Testing whether energies add for a sextic single well

A particle on the line has H = −d²/dx² + V with V = 4x⁶ + x⁴/4 − 2x³ − x/2 (ħ²/2m = 1). E₀ is its lowest energy. Let e₁ and e₂ be the corresponding energies with V replaced by V₁ = 4x⁶ and by V₂ = x⁴/4 − 2x³ − x/2. Prove or refute the claim E₀ ≥ e₁ + e₂.

Bounds are rounded outwards (lower ones down, upper ones up). Percentages and bounds on e₁ + e₂ come from the rounded numbers as printed.

Adding the two Hamiltonians counts the kinetic energy twice, so the claim is not automatic. For real W(x), integrating ‖ψ′ + Wψ‖² by parts gives H = A†A + U, with A = d/dx + W and U = V + W′ − W². As A†A ≥ 0, H ≥ inf U, and a number lies under U if the difference can be written with no negative term.

For V₁. Take ψ = φ = e^(−3x²/2), so that ψ′/φ = −3x. Averaging over the normalized φ², x is Gaussian with mean 0 and variance 1/6, so ⟨x²⟩ = 1/6 and ⟨x⁶⟩ = 5/72. Then
  kinetic = ⟨9x²⟩ = 3/2
  potential = ⟨4x⁶⟩ = 5/18
and e₁ ≤ 3/2 + 5/18 = 16/9 < 1.78.

For V₂. Take ψ = φ = e^(−2(x − 6)²), so that ψ′/φ = 24 − 4x. Averaging over the normalized φ², x is Gaussian with mean 6 and variance 1/8, so ⟨x⟩ = 6, ⟨x²⟩ = 289/8, ⟨x³⟩ = 873/4 and ⟨x⁴⟩ = 84675/64. Then
  kinetic = ⟨16x² − 192x + 576⟩ = 578 − 1152 + 576 = 2
  potential = ⟨x⁴/4 − 2x³ − x/2⟩ = 84675/256 − 873/2 − 3 = −27837/256
and e₂ ≤ 2 − 27837/256 = −27325/256 < −106.73.

For V. With W = ax, U = 4x⁶ + x⁴/4 − 2x³ − a²x² − x/2 + a, and inf U is largest near a = 0.971. For W = 2x/3,
  W′ = 2/3 and W² = 4x²/9
  U = 4x⁶ + x⁴/4 − 2x³ − 4x²/9 − x/2 + 2/3
  U + 1/8 = 4x⁶ + x⁴/4 − 2x³ − 4x²/9 − x/2 + 19/24 = (x − 2/3)²[4x²(x + 2/3)² + (137/36)(x + 166/411)² + 385/7398] + (1/2)(x − 157/162)² + 151/6561 ≥ 0
so E₀ ≥ −1/8 > −0.13.

So e₁ + e₂ ≤ −104.95 < −0.13 ≤ E₀, and the claim is true here. Numerically (uncertified) e₁ ≈ 1.619, e₂ ≈ −106.765 and E₀ ≈ 1.526, so the sum is off by 5204% of the zero-point energy (2.05).